A massless particle in a Gaussian shell: local-energy bounds for a nonlocal operator

In the continuum in three dimensions (ħ = c = 1), H = |p| + V(r), where |p| = √(−∇²) and V = −40e^(−(r − 1)²). Bound the lowest level E for ℓ = 0, ℓ = 1 and ℓ = 3. Gaps are relative to the binding energy.

Bounds are rounded outwards (lower ones down, upper ones up). Gaps come from the printed numbers.

Dividing out r^ℓ turns each sector into the radial problem in D = 3 + 2ℓ dimensions. The kernel of |p| is negative off the diagonal, so Barta's inequality survives: E ≥ inf L, with L = V + (|p|ψ)/ψ, for any positive ψ. Take ψ = z^h Q(z), with z = a²/(a² + r²), h = (D + 1)/2 and a polynomial Q. Since z^h is the Poisson kernel, |p| acts on it by a derivative in a, and further derivatives give |p|z^(h+j) = z^h Tⱼ(z)/a, with T₀ = 2hz − 1 and Tⱼ₊₁ = Tⱼ + [Tⱼ/2 − (1 − z)(hTⱼ + zTⱼ′)]/(h + j). For each number of terms, a is chosen anew and linear programs choose Q, which is rounded to integers, and interval arithmetic proves each infimum. The tables show L at a few radii, the Ritz upper bound from the same functions, and the gap between the two bounds.

For ℓ = 0, D = 3, and the recursion starts with T₀ = −1 + 4z, T₁ = −1/4 − 2z + 6z², T₂ = −1/8 − z/2 − 3z² + 8z³ and T₃ = −5/64 − z/4 − 3z²/4 − 4z³ + 10z⁴.
- a = 1.5 and Q = 1 give L = V + (−2 + 8z)/3 ≥ −38.9, tightest at r ≈ 1.0. This ψ has ⟨|p|⟩ = 1 and ⟨V⟩ ≈ −29.825.
- a = 0.8 and Q = 9 − 22z + 14z² give L = V + (−105 + 1460z − 3480z² + 2240z³)/(16Q) ≥ −38.4, tightest at r ≈ 1.0.
- a = 2 and Q = 42 − 207z + 328z² − 162z³ give L = V + (−595 + 14672z − 67344z² + 104704z³ − 51840z⁴)/(64Q) ≥ −38.1, tightest at r ≈ 1.0.
- With two terms the search removed under 15% of the error, so no bound is listed.
terms | L(0.2) | L(0.6) | L(1.2) | L(2.5) | L(6) | lower | upper | gap | lower bound's time
1 | −19.1 | −32.5 | −37.5 | −4.2 | −0.5 | −38.9 | −28.82 | 28% | 9 ms
3 | −16.2 | −34.9 | −37.0 | −4.2 | −0.6 | −38.4 | −33.71 | 13% | 0.1 s
4 | −24.3 | −32.5 | −37.0 | −5.3 | 0.2 | −38.1 | −34.03 | 11% | 0.2 s
With up to eight terms Ritz reaches −36.29, which leaves a gap of 5.0% of the binding energy, itself about 36.5.

For ℓ = 1, D = 5, and the recursion starts with T₀ = −1 + 6z, T₁ = −1/6 − 2z + 8z², T₂ = −1/16 − 3z/8 − 3z² + 10z³ and T₃ = −1/32 − 3z/20 − 3z²/5 − 4z³ + 12z⁴.
- a = 1.5 and Q = 1 give L = V + (−2 + 12z)/3 ≥ −38, tightest at r ≈ 1.0. This ψ has ⟨|p|⟩ = 5/3 and ⟨V⟩ ≈ −30.363.
- a = 0.8 and Q = 6 − 16z + 11z² give L = V + (−965 + 15330z − 38640z² + 26400z³)/(192Q) ≥ −37.5, tightest at r ≈ 1.0.
- a = 2 and Q = 75 − 342z + 507z² − 239z³ give L = V + (−6755 + 156756z − 658176z² + 964160z³ − 458880z⁴)/(320Q) ≥ −37.3, tightest at r ≈ 1.0.
- With two terms the search removed under 15% of the error, so no bound is listed.
terms | L(0.2) | L(0.6) | L(1.2) | L(2.5) | L(6) | lower | upper | gap | lower bound's time
1 | −17.8 | −31.3 | −36.7 | −3.8 | −0.4 | −38 | −28.69 | 26% | 7 ms
3 | −11.6 | −35.3 | −36.3 | −4.1 | −0.6 | −37.5 | −33.70 | 11% | 0.2 s
4 | −25.3 | −31.8 | −36.3 | −3.6 | 0.2 | −37.3 | −33.99 | 9.2% | 0.5 s
With up to eight terms Ritz reaches −35.73, which leaves a gap of 4.4% of the binding energy, itself about 35.9.

For ℓ = 3, D = 9, and the recursion starts with T₀ = −1 + 10z, T₁ = −1/10 − 2z + 12z², T₂ = −1/40 − z/4 − 3z² + 14z³ and T₃ = −1/112 − z/14 − 3z²/7 − 4z³ + 16z⁴.
- a = 1.2 and Q = 1 give L = V + (−5 + 50z)/6 ≥ −36.1, tightest at r ≈ 1.0. This ψ has ⟨|p|⟩ = 15/4 and ⟨V⟩ ≈ −35.190.
- a = 2.5 and Q = 15 − 43z + 31z² give L = V + (−459 + 9130z − 24360z² + 17360z³)/(100Q) ≥ −35.7, tightest at r ≈ 1.0.
- a = 2 and Q = 117 − 501z + 700z² − 315z³ give L = V + (−6527 + 161560z − 638160z² + 884800z³ − 403200z⁴)/(160Q) ≥ −35.4, tightest at r ≈ 1.0 and 1.6.
- With two terms the search removed under 15% of the error, so no bound is listed.
terms | L(0.2) | L(0.6) | L(1.2) | L(2.5) | L(6) | lower | upper | gap | lower bound's time
1 | −13.8 | −28.3 | −35.1 | −3.5 | −0.5 | −36.1 | −31.44 | 14% | 8 ms
3 | −15.6 | −28.9 | −34.8 | −2.7 | 0.4 | −35.7 | −29.94 | 17% | 0.2 s
4 | −24.8 | −30.0 | −34.6 | −2.5 | 0.3 | −35.4 | −33.54 | 5.4% | 0.5 s
With up to eight terms Ritz reaches −34.31, which leaves a gap of 3.2% of the binding energy, itself about 34.5.

These bounds don't separate ℓ = 0 from ℓ = 1.